8 + 6 unequal charges on the sphere S² with the Coulomb repulsion 1/r

14 classical particles lie on the unit sphere in ℝ³: 8 of kind A with charge q = 1 and 6 of kind B with charge q = 3. A pair at chord distance r has the energy qq′ times 1/r. Enclose the lowest total energy E₀.

Bounds are rounded outwards (lower ones down, upper ones up). Unless stated otherwise, gaps come from the printed bounds.

With t = x·y = 1 − r²/2, two unit charges have f(t) = 1/(2 − 2t)^(1/2). The zonal polynomials of S² are P₁ = t, P₂ = (3t² − 1)/2, P₃ = (5t³ − 3t)/2, P₄ = (35t⁴ − 30t² + 3)/8, … By the addition theorem, Σ_ij z_i z_j P_k(t_ij) ≥ 0 for any weights z.

First take z = q. Then any h = Σ c_k P_k ≤ f with c₁, c₂, … ≥ 0 gives E₀ ≥ [676c₀ − 62h(1)]/2, as Σq = 26 and Σq² = 62. That is the Delsarte–Yudin problem for M = 338/31 ≈ 10.903 equal particles. If their low multipoles vanished, a particle's partners would have Σ t^j = M⟨t^j⟩ − 1, with the uniform average ⟨t^j⟩, that is −1, 2.6344, −1, 1.1806, −1, … The best h of degree m touches f at the nodes t of their Gauss or Radau rule, with weights w, and proves 31 Σ w f. The table uses the unrounded t and w.
m | t (w) | f(t) | lower bound
1 | −0.101 (9.9) | 0.6739 | 206.8
2 | −1 (2.38), 0.184 (7.52) | 0.5000, 0.7826 | 219.39
3 | −0.653 (4.52), 0.363 (5.38) | 0.5501, 0.8858 | 224.86
4 | −1 (0.79), −0.494 (4.33), 0.405 (4.78) | 0.5000, 0.5785, 0.9165 | 225.73

A single h touches f at the same t for all pairs, whatever their charges. Instead give pairs of the kinds a and b their own h_ab = c_ab + Σ G_k[a, b] P_k ≤ f. If the matrices G_k are positive semidefinite, each multipole term T_k = ½ Σ_ij q_i q_j G_k[a_i, a_j] P_k(t_ij) is nonnegative, and E is a constant plus Σ_pairs qq′(f − h_ab) + Σ T_k. A certificate of degree 4, checked in interval arithmetic, is
h_AA = 0.85234 + 0.6137 P₁ + 0.3998 P₂ + 0.237 P₃ + 0.0985 P₄
h_AB = 0.83659 + 0.5395 P₁ + 0.2995 P₂ + 0.1336 P₃ + 0.037 P₄
h_BB = 0.81258 + 0.4743 P₁ + 0.2244 P₂ + 0.0766 P₃ + 0.0139 P₄
The G_k pass an exact positivity test, with determinants 1.8×10⁻⁵, 1.5×10⁻⁵, 0.00031, 1.5×10⁻⁷. The constant is qq′c_ab for each pair, less ½q² Σ_k G_k[a, a] for each particle:
E₀ ≥ 28 × 0.85234 + 144 × 0.83659 + 135 × 0.81258 − 4 × 1.349 − 27 × 0.7892 = 227.32838.

Semidefinite programs give the best certificates. The middle columns are the dual optimum's nearest shell with at least 0.05 partners, as t (partners), and are uncertified.
degree | A around A | A around B | B around B | lower bound | seconds
1 | 0.014 (7) | −0.069 (8) | −0.159 (5) | 207.1 | 0.05
2 | 0.348 (6.07) | 0.229 (5.63) | 0.091 (4.03) | 219.89 | 0.07
4 | 0.675 (3.05) | 0.475 (3.51) | 0.232 (3) | 227.334 | 0.1
5 | 0.716 (2.05) | 0.492 (3.83) | 0.217 (2.83) | 227.673 | 0.1
6 | 0.713 (1.57) | 0.507 (4.03) | 0.23 (2.43) | 227.811 | 0.2
10 | 0.703 (1.23) | 0.514 (4.24) | 0.269 (1.85) | 227.916 | 0.3
18 | 0.703 (1.22) | 0.514 (4.25) | 0.269 (1.85) | 227.917 | 0.6

The best of 800 numerical descents (point group C2v) has its nearest pairs in these ranges (up to four in a row).
pairs | t (partners) | energy of all such pairs
A around A | 0.73 to 0.65 (1.75), 0.28 (0.25), 0.09 (1), −0.07 (1) | 22.5214
A around B | 0.59 (0.67), 0.52 to 0.48 (3), −0.18 to −0.21 (1.33), −0.28 (0.33) | 112.4708
B around B | 0.34 (0.67), 0.27 (0.33), 0.21 (1.33), −0.28 (0.67) | 93.0915
So 227.917 ≤ E₀ ≤ 228.084. Relative to the correlation energy (the 78.92 saved over random positions), the gap is 3.0% with a single h of degree 4, and with matrices 27% at degree 1, 10% at 2, 0.95% at 4, 0.52% at 5, 0.35% at 6, 0.21% at 10 and 0.21% at 18.

From unrounded values, the last gap comes from f − h on AB pairs (20%), T₄ (17%), T₂ (14%), f − h on BB pairs (13%) and other terms, each no larger (36% in all). In the degree-18 certificate, the top eigenvectors of G₁, G₂, …, times the charges, weight a B 2.55, 2.1, 1.54, 0.89, 0.14, −0.75 times as much as an A, against the charge ratio 3.